Bound states of a network with eleven attractive vertices and two leads

The wires are AB, AE, BD, CE, EG, JK, JL, KM of length 1; AC, DN, EF, FI, FN, GH, GJ, KN, LM of length 2. Half-infinite leads start at C and M. A continuous ψ has the energy ∫ψ′² + Σαψ(vertex)², with α = −3/2 at D, E, G, H, J and L; α = −1 at B; α = −1/2 at A, F, I and M; α = 0 at C, K and N. Count the levels λ = −κ² below the continuum, and bound them.

Bounds on λ and κ are rounded outwards (lower ones down, upper ones up), and for the supersolution κ coth κℓ is rounded down and κ/sinh κℓ up. Percentages and factors come from the printed bounds, and are rounded up.

For given vertex values, named after the vertices, the least energy is approached with ψ linear on the wires and nearly constant on the leads:

2A² + B² + 3C²/2 + 2E² + F² + G²/2 − H² + J² + 5K²/2 + M² + 3N²/2 − 2AB − AC − 2AE − 2BD − 2CE − DN − EF − 2EG − FI − FN − GH − GJ − 2JK − 2JL − 2KM − KN − LM
= −(H + G/2)² + (B − A − D)² + (3/2)(C − A/3 − 2E/3)² + (5/6)(A − 6D/5 − 8E/5)² − (11/5)(D + 8E/11 + 5N/22)² + (3/4)(G − 4E/3 − 2J/3)² + (M − K − L/2)² − (1/4)(L + 4J + 2K)² + (14/3)(J − E/7 + 3K/14)² + (16/7)(K + E/16 − 7N/32)² − (189/176)(E + 88F/189 − 139N/378)² + (1247/756)(N − 517F/1247)² + (4735/4988)(F − 2494I/4735)² − (1247/4735)I².

With five negative squares, there are exactly five negative levels.

Cutting every wire at its midpoint lowers all levels, and forcing ψ = 0 at a vertex's neighbours raises the lowest. Either way, each attractive vertex is left at the centre of a star, whose κ solves one equation.

vertex | cut star | pinned star
A | κ[2 tanh(κ/2) + tanh(κ)] = 1/2, κ ≤ 0.514 | unbound: Σ1/ℓ = 5/2 ≥ 1/2
B | κ[2 tanh(κ/2)] = 1, κ ≤ 1.044 | unbound: Σ1/ℓ = 2 ≥ 1
D, L | κ[tanh(κ/2) + tanh(κ)] = 3/2, κ ≤ 1.133 | unbound: Σ1/ℓ = 3/2 ≥ 3/2
E | κ[3 tanh(κ/2) + tanh(κ)] = 3/2, κ ≤ 0.818 | unbound: Σ1/ℓ = 7/2 ≥ 3/2
F | κ[3 tanh(κ)] = 1/2, κ ≤ 0.42 | unbound: Σ1/ℓ = 3/2 ≥ 1/2
G | κ[tanh(κ/2) + 2 tanh(κ)] = 3/2, κ ≤ 0.845 | unbound: Σ1/ℓ = 2 ≥ 3/2
H | κ[tanh(κ)] = 3/2, κ ≤ 1.622 | κ[coth(2κ)] = 3/2, κ ≥ 1.49
I | κ[tanh(κ)] = 1/2, κ ≤ 0.772 | unbound: Σ1/ℓ = 1/2 ≥ 1/2
J | κ[2 tanh(κ/2) + tanh(κ)] = 3/2, κ ≤ 0.935 | unbound: Σ1/ℓ = 5/2 ≥ 3/2
M | κ[1 + tanh(κ/2) + tanh(κ)] = 1/2, κ ≤ 0.336 | unbound: Σ1/ℓ = 3/2 ≥ 1/2

So −2.64 ≤ λ₁ ≤ −2.22.

For given vertex values, the least energy plus κ²∫ψ² is a quadratic form. Its matrix Q has the diagonal α + κ×(leads) + Σκ coth κℓ and the off-diagonals −κ/sinh κℓ. At κ = 1.51, (κ coth κℓ, κ/sinh κℓ) is (1.664, 0.702) for ℓ = 1; (1.517, 0.148) for ℓ = 2. Rounded down and applied to (1, 1, 1, 1, 1, 1, 2, 20, 1, 1, 1, 1, 1, 1), Q gives

A: 4.345×1 − 0.702×(1 + 1) − 0.148×1 = 2.793
B: 2.328×1 − 0.702×(1 + 1) = 0.924
C: 4.691×1 − 0.148×1 − 0.702×1 = 3.841
D: 1.681×1 − 0.702×1 − 0.148×1 = 0.831
E: 5.009×1 − 0.702×(1 + 1 + 2) − 0.148×1 = 2.053
F: 4.051×1 − 0.148×(1 + 1 + 1) = 3.607
G: 3.198×2 − 0.702×1 − 0.148×(20 + 1) = 2.586
H: 0.017×20 − 0.148×2 = 0.044
I: 1.017×1 − 0.148×1 = 0.869
J: 3.345×1 − 0.148×2 − 0.702×(1 + 1) = 1.645
K: 4.845×1 − 0.702×(1 + 1) − 0.148×1 = 3.293
L: 1.681×1 − 0.702×1 − 0.148×1 = 0.831
M: 4.191×1 − 0.702×1 − 0.148×1 = 3.341
N: 4.551×1 − 0.148×(1 + 1 + 1) = 4.107

Such a positive vector with no negative row (a supersolution) makes Q positive semidefinite, so λ₁ ≥ −2.2801. In general Q has one negative pivot for each level below −κ². Take the pivots from A to N.

At κ = 1.5 they are 4.32, 2.20, 4.66, 1.44, 4.74, 4.02, 3.07, 0.00015, 1.00, 2.95, 4.65, 1.49, 4.04, 4.50, and at 1.499 the negative one is H's −0.00086, so −2.2500 ≤ λ₁ ≤ −2.2470.
At κ = 0.887 they are 2.94, 1.24, 3.04, 0.061, 1.82, 2.27, 1.19, −0.641, 0.397, 1.87, 3.02, 0.218, 1.47, 0.092, and at 0.886 the negative ones are H's −0.64 and N's −0.11, so −0.7868 ≤ λ₂ ≤ −0.7849.
At κ = 0.836 they are 2.84, 1.17, 2.91, −0.065, 3.26, 2.16, 1.27, −0.686, 0.348, 1.77, 2.89, 0.10, 0.021, 2.94, and at 0.835 the negative ones are D's −0.068, H's −0.69 and M's −0.043, so −0.6989 ≤ λ₃ ≤ −0.6972.
At κ = 0.499 they are 2.32, 0.766, 2.12, −0.987, 1.48, 1.35, 0.216, −1.68, 0.0036, −1.17, 3.61, 0.854, 1.43, 0.259, and at 0.498 the negative ones are D's −0.99, H's −1.7, J's −2.4 and N's −0.43, so −0.24901 ≤ λ₄ ≤ −0.24800.
At κ = 0.344 they are 2.15, 0.632, 1.79, −1.47, 1.03, 1.02, −0.433, −0.429, 0.066, −1.01, 3.61, 0.817, 1.14, 0.047, and at 0.343 the negative ones are D's −1.5, G's −0.44, H's −0.43, J's −1.1 and N's −0.051, so −0.11834 ≤ λ₅ ≤ −0.11764.

Against those upper bounds, κ² of the deepest cut stars overstates the binding energies by at most 18%, 64%, 85%, a factor of 4.4 and a factor of 7.5, and the supersolution, with κ set just above the numerical ground state's, overstates the first by at most 1.5%.